Anticommuting sets for a compass model on a star with six arms

Each site has a spin ½ with Pauli matrices X, Y, Z, and a string is a product of these. Enclose the lowest eigenvalue E₀ of
  (a) H = Y₁Y₂ + 2X₁X₃ + 2X₁X₄ + Z₁Z₅ + 2Z₁Z₆ + Y₁Y₇
  (b) H = −X₁X₂ − 4Y₁Y₃ − Y₁Y₄ − Z₁Z₅ − 4Z₁Z₆ − X₁X₇
  (c) H = −2X₁X₂ + 3X₁X₃ − 2Y₁Y₄ − 2Z₁Z₅ − 2Y₁Y₆ − 2Z₁Z₇

Bounds are rounded outwards (lower ones down, upper ones up). Percentages come from the rounded numbers as printed.

(a) Giving each term its own lowest eigenvalue, E₀ ≥ −9. These terms anticommute:
  Y₁Y₂ with X₁X₃, X₁X₄, Z₁Z₅, Z₁Z₆
  X₁X₃ with Z₁Z₅, Z₁Z₆, Y₁Y₇
  X₁X₄ with Z₁Z₅, Z₁Z₆, Y₁Y₇
  Z₁Z₅ with Y₁Y₇
  Z₁Z₆ with Y₁Y₇
A sum Σ aP of mutually anticommuting strings squares to Σ a², so it is at least −√(Σ a²). Splitting the terms into such groups,
  Y₁Y₂ + 2X₁X₃ + Z₁Z₅ ≥ −√(1 + 4 + 1) = −√6
  2X₁X₄ + 2Z₁Z₆ + Y₁Y₇ ≥ −√(4 + 4 + 1) = −3
and E₀ ≥ −3 − √6 ≥ −5.4495.

Putting a = ⟨P⟩ gives Σ⟨P⟩² ≤ 1 on any such set. These inequalities can be added with weights, even where the sets overlap. The weighted sets
  2 × {Y₁Y₂, X₁X₄, Z₁Z₅}
  1 × {Y₁Y₂, X₁X₄, Z₁Z₆}
  3 × {X₁X₃, Z₁Z₆, Y₁Y₇}
add up to 3⟨Y₁Y₂⟩² + 3⟨X₁X₃⟩² + 3⟨X₁X₄⟩² + 2⟨Z₁Z₅⟩² + 4⟨Z₁Z₆⟩² + 3⟨Y₁Y₇⟩² ≤ 6. By Cauchy–Schwarz, with each squared coupling divided by its coefficient in that sum,
  ⟨H⟩² ≤ 6·(1/3 + 4/3 + 4/3 + 1/2 + 4/4 + 1/3) = 29,
so E₀ ≥ −√29 ≥ −5.3852.

For an upper bound, take these blocks side by side (unnormalized, with Z = 1 on ↑):
  4|↑↓⟩ + (2 − i)|↓↓⟩ on sites 1 and 6, with ⟨X₁⟩ = 16/21, ⟨Y₁⟩ = −8/21, ⟨Z₁⟩ = 11/21, ⟨Z₁Z₆⟩ = −11/21
  |↑⟩ + i|↓⟩ on site 2, with ⟨Y₂⟩ = 1
  |↑⟩ − |↓⟩ on site 3, with ⟨X₃⟩ = −1
  |↑⟩ − |↓⟩ on site 4, with ⟨X₄⟩ = −1
  |↓⟩ on site 5, with ⟨Z₅⟩ = −1
  |↑⟩ + i|↓⟩ on site 7, with ⟨Y₇⟩ = 1
A term's mean is the product of its parts' means in the blocks. This gives ⟨H⟩ = −8/21 + 2·(16/21)·(−1) + 2·(16/21)·(−1) + (11/21)·(−1) + 2·(−11/21) − 8/21 = −113/21 ≤ −5.3809.

Hence −5.3852 ≤ E₀ ≤ −5.3809, a gap of 0.080% of the trial energy's depth below the spectrum's mean (at 0). Numerically (uncertified) E₀ ≈ −5.38516, so the upper bound has all of the slack, but for rounding.

(b) Term by term, E₀ ≥ −12. These terms anticommute:
  X₁X₂ with Y₁Y₃, Y₁Y₄, Z₁Z₅, Z₁Z₆
  Y₁Y₃ with Z₁Z₅, Z₁Z₆, X₁X₇
  Y₁Y₄ with Z₁Z₅, Z₁Z₆, X₁X₇
  Z₁Z₅ with X₁X₇
  Z₁Z₆ with X₁X₇
Grouping the terms,
  −X₁X₂ − 4Y₁Y₃ − 4Z₁Z₆ ≥ −√(1 + 16 + 16) = −√33
  −Y₁Y₄ − Z₁Z₅ − X₁X₇ ≥ −√(1 + 1 + 1) = −√3
and E₀ ≥ −√3 − √33 ≥ −7.4767.

The weighted sets
  2 × {X₁X₂, Y₁Y₃, Z₁Z₅}
  1 × {X₁X₂, Y₁Y₃, Z₁Z₆}
  2 × {X₁X₂, Y₁Y₄, Z₁Z₆}
  5 × {Y₁Y₃, Z₁Z₆, X₁X₇}
add up to 5⟨X₁X₂⟩² + 8⟨Y₁Y₃⟩² + 2⟨Y₁Y₄⟩² + 2⟨Z₁Z₅⟩² + 8⟨Z₁Z₆⟩² + 5⟨X₁X₇⟩² ≤ 10. By Cauchy–Schwarz,
  ⟨H⟩² ≤ 10·(1/5 + 16/8 + 1/2 + 1/2 + 16/8 + 1/5) = 54,
so E₀ ≥ −3√6 ≥ −7.3485.

For an upper bound, take these blocks side by side:
  (1 − 2i)|↑↓⟩ − 5|↓↓⟩ on sites 1 and 6, with ⟨X₁⟩ = −1/3, ⟨Y₁⟩ = ⟨Z₁⟩ = −2/3, ⟨Z₁Z₆⟩ = 2/3
  |↑⟩ − |↓⟩ on site 2, with ⟨X₂⟩ = −1
  |↑⟩ − i|↓⟩ on site 3, with ⟨Y₃⟩ = −1
  |↑⟩ − i|↓⟩ on site 4, with ⟨Y₄⟩ = −1
  |↓⟩ on site 5, with ⟨Z₅⟩ = −1
  |↑⟩ − |↓⟩ on site 7, with ⟨X₇⟩ = −1
This gives ⟨H⟩ = −(−1/3)·(−1) − 4·(−2/3)·(−1) − (−2/3)·(−1) − (−2/3)·(−1) − 4·(2/3) − (−1/3)·(−1) = −22/3 ≤ −7.3333.

Hence −7.3485 ≤ E₀ ≤ −7.3333, a gap of 0.21% of the trial energy's depth below the spectrum's mean (at 0). Numerically E₀ ≈ −7.34847, so the upper bound has all of the slack, but for rounding.

(c) Term by term, E₀ ≥ −13. These terms anticommute:
  X₁X₂ with Y₁Y₄, Z₁Z₅, Y₁Y₆, Z₁Z₇
  X₁X₃ with Y₁Y₄, Z₁Z₅, Y₁Y₆, Z₁Z₇
  Y₁Y₄ with Z₁Z₅, Z₁Z₇
  Z₁Z₅ with Y₁Y₆
  Y₁Y₆ with Z₁Z₇
Grouping the terms,
  −2X₁X₂ − 2Y₁Y₄ − 2Z₁Z₅ ≥ −√(4 + 4 + 4) = −2√3
  3X₁X₃ − 2Y₁Y₆ − 2Z₁Z₇ ≥ −√(9 + 4 + 4) = −√17
and E₀ ≥ −2√3 − √17 ≥ −7.5873.

The weighted sets
  5 × {X₁X₃, Y₁Y₄, Z₁Z₅}
  4 × {X₁X₂, Y₁Y₆, Z₁Z₇}
  1 × {X₁X₃, Y₁Y₆, Z₁Z₇}
add up to 4⟨X₁X₂⟩² + 6⟨X₁X₃⟩² + 5⟨Y₁Y₄⟩² + 5⟨Z₁Z₅⟩² + 5⟨Y₁Y₆⟩² + 5⟨Z₁Z₇⟩² ≤ 10. By Cauchy–Schwarz,
  ⟨H⟩² ≤ 10·(4/4 + 9/6 + 4/5 + 4/5 + 4/5 + 4/5) = 57,
so E₀ ≥ −√57 ≥ −7.5499.

For an upper bound, take these blocks side by side:
  5|↑↑⟩ + (−2 − 2i)|↓↑⟩ on sites 1 and 7, with ⟨X₁⟩ = ⟨Y₁⟩ = −20/33, ⟨Z₁⟩ = ⟨Z₁Z₇⟩ = 17/33
  |↑⟩ − |↓⟩ on site 2, with ⟨X₂⟩ = −1
  |↑⟩ + |↓⟩ on site 3, with ⟨X₃⟩ = 1
  |↑⟩ − i|↓⟩ on site 4, with ⟨Y₄⟩ = −1
  |↑⟩ on site 5, with ⟨Z₅⟩ = 1
  |↑⟩ − i|↓⟩ on site 6, with ⟨Y₆⟩ = −1
This gives ⟨H⟩ = −2·(−20/33)·(−1) + 3·(−20/33) − 2·(−20/33)·(−1) − 2·(17/33) − 2·(−20/33)·(−1) − 2·(17/33) = −248/33 ≤ −7.5151.

Hence −7.5499 ≤ E₀ ≤ −7.5151, a gap of 0.46% of the trial energy's depth below the spectrum's mean (at 0). Numerically E₀ ≈ −7.5498, so the upper bound has all of the slack, but for rounding.